Pairing of 10 active electrons in levels of a ring: quasi-spin bounds

Above four frozen levels, the model keeps four levels (m=±4, m=±5, m=±6, m=±7) at ε = 0, 9, 20, 33 (in model units), with room for Ω = 2, 2, 2, 2 time-reversed pairs. All 10 electrons are paired (seniority 0). With p_j pairs in level j, and S₊ = Σ S_j₊ creating a pair in any state,
H = 18 p₂ + 40 p₃ + 66 p₄ − G S₊S₋, G = 20.
Bound the lowest energy E in this sector.

Bounds are rounded outwards (lower ones down, upper ones up), and the terms that go into them to the safe side. Gaps come from the printed numbers, unless stated otherwise.

The levels are quasi-spins 1, 1, 1, 1, with S_j₊S_j₋ = p_j(Ω_j − p_j + 1). The Fermi sea p = (2, 2, 1, 0) gives E ≤ 76 − 20·(2·1 + 2·1 + 1·2) = −44. The total quasi-spin is ≤ 4, so its Casimir gives S₊S₋ ≤ 5·4 = 20 and E ≥ 76 − 20·20 = −324. The state φ that attains 20 fills each level to 5/8, and has energy (5/8)·248 − 400 ≤ −245.0.

Pair vibrations (RPA). Close the lowest two levels, with four pairs and energy 36. Let b = S_j₋/√Ω_j above and S_j₊/√Ω_j below. Then b†b is at most the number of excitations and [b, b†] ≤ 1, so Bogoliubov's sum of squares for true bosons, if stable, still bounds H from below. Give the bosons the coupling 1.8, and bound the other 18.2 of G by the Casimir. The modes solve
2/z + 2/(z − 18) + 2/(40 − z) + 2/(66 − z) = 1/1.8.
At z = 33.43 the left side is at most 0.05983 + 0.12962 + 0.30442 + 0.06141 < 1/1.8, so this chemical potential is stable, and the roots below that are ≤ 3.31 and 24.79. Their shifts from the closed levels give the zero-point energy, and the extra pair counts at the chemical potential, so E ≥ 36 + 33.43 − (3.31 − 0) − (24.79 − 18) − 18.2·20 ≥ −304.7.

Schur complement. The state φ draws 5 of 8 places without replacement, so its energy variance is (5·3/7)·[12560/8 − (248/8)²] ≤ 1305. Orthogonal to φ the quasi-spin is ≤ 3, so S₊S₋ ≤ 4·3 and H ≥ 76 − 20·12 = −164. The lower root of (−245 − E)(−164 − E) = 1305 gives E ≥ −258.8.

Two-level pieces. Write H as a sum of three pieces, each with one step of the spectrum and a share of G, so that E is at least the sum of their minima. With q pairs above level k, a piece is tridiagonal in q, for two quasi-spins that Perron–Frobenius makes maximal.
k | piece | quasi-spins | q | lowest ≥
1 | 18 q − 4.6 S₊S₋ | 1, 3 | 3 to 5 | −27.69
2 | 22 q − 7.4 S₊S₋ | 2, 2 | 1 to 4 | −97.38
3 | 26 q − 8 S₊S₋ | 3, 1 | 0 to 2 | −131.98
Piece 1 has diagonal (−10.4, 7.6, 44) and off-diagonal −4.6·(√24, √20). Shifted by 27.69, its pivots are 17.3, 5.92, 0.18 > 0.
Piece 2 has diagonal (−37.2, −44.8, −22.8, 28.8) and off-diagonal −7.4·(√24, 6, √24). Shifted by 97.38, its pivots are 60.2, 30.7, 10.5, 0.45 > 0.
Piece 3 has diagonal (−80, −86, −60) and off-diagonal −8·(√20, √24). Shifted by 131.98, its pivots are 52.0, 21.4, 0.054 > 0.
Summing all three, E ≥ −257.05.

Barta. No off-diagonal element of H is positive, so E is at least the least local energy Hψ/ψ of any ψ > 0. With the amplitude Π x_j^p_j on each placement of the 5 pairs, Hψ/ψ = Σ 2ε_j p_j − G[5 + (Σ p_j/x_j)(Σ (Ω_j − p_j) x_j)]. For x = 1, 0.908, 0.795, 0.663, the five lowest of the 16 fillings p and the highest are
(1, 0, 2, 2): 212 − 20·(5 + 6.532315·2.816) ≥ −255.90
(0, 1, 2, 2): 230 − 20·(5 + 6.6337·2.908) ≥ −255.82
(2, 0, 1, 2): 172 − 20·(5 + 6.2745·2.611) ≥ −255.66
(2, 1, 0, 2): 150 − 20·(5 + 6.118·2.498) ≥ −255.66
(2, 2, 1, 0): 76 − 20·(5 + 5.4606·2.121) ≥ −255.64
(0, 2, 2, 1): 182 − 20·(5 + 6.2267·2.663) ≥ −249.64
So E ≥ −255.90.

The projected BCS state (S₁₊ + 0.9 S₂₊ + 0.78 S₃₊ + 0.66 S₄₊)⁵|0⟩/5! has a squared norm of about 9.08, the t⁵ coefficient of (1 + t)² (1 + 0.81 t)² (1 + 0.6084 t)² (1 + 0.4356 t)². It has ⟨p⟩ ≈ 1.45, 1.35, 1.20, 1.01 and, from unrounded values, Σ 2ε_j⟨p_j⟩ ≤ 138.573 and ⟨S₊S₋⟩ ≥ 19.587777, so E ≤ 138.573 − 20·19.587777 ≤ −253.182. Barta's least and greatest local energies Hψ/ψ for a converged ψ > 0 (16 components, 10 ms) give −253.190 ≤ E ≤ −253.189, with ⟨p⟩ ≈ 1.45, 1.35, 1.20, 1.01. That upper bound is a gain of 209.189 on the sea, of which this projected state misses 0.0033%.

The column G = 20 gives the gap from each lower bound above to −253.189, as a share of that gain. The other two use their own gains, and retuned, unrounded bounds.
method | G = 5 | G = 20 | G = 80 | time
Casimir | 223% | 34% | 7.4% | <1 ms
bosons | 133% | 25% | 5.5% | 70 ms
Schur | 138% | 2.7% | 0.026% | <1 ms
two-level pieces | 41% | 1.8% | 0.094% | 20 ms
Barta | 27% | 1.3% | 0.061% | 20 ms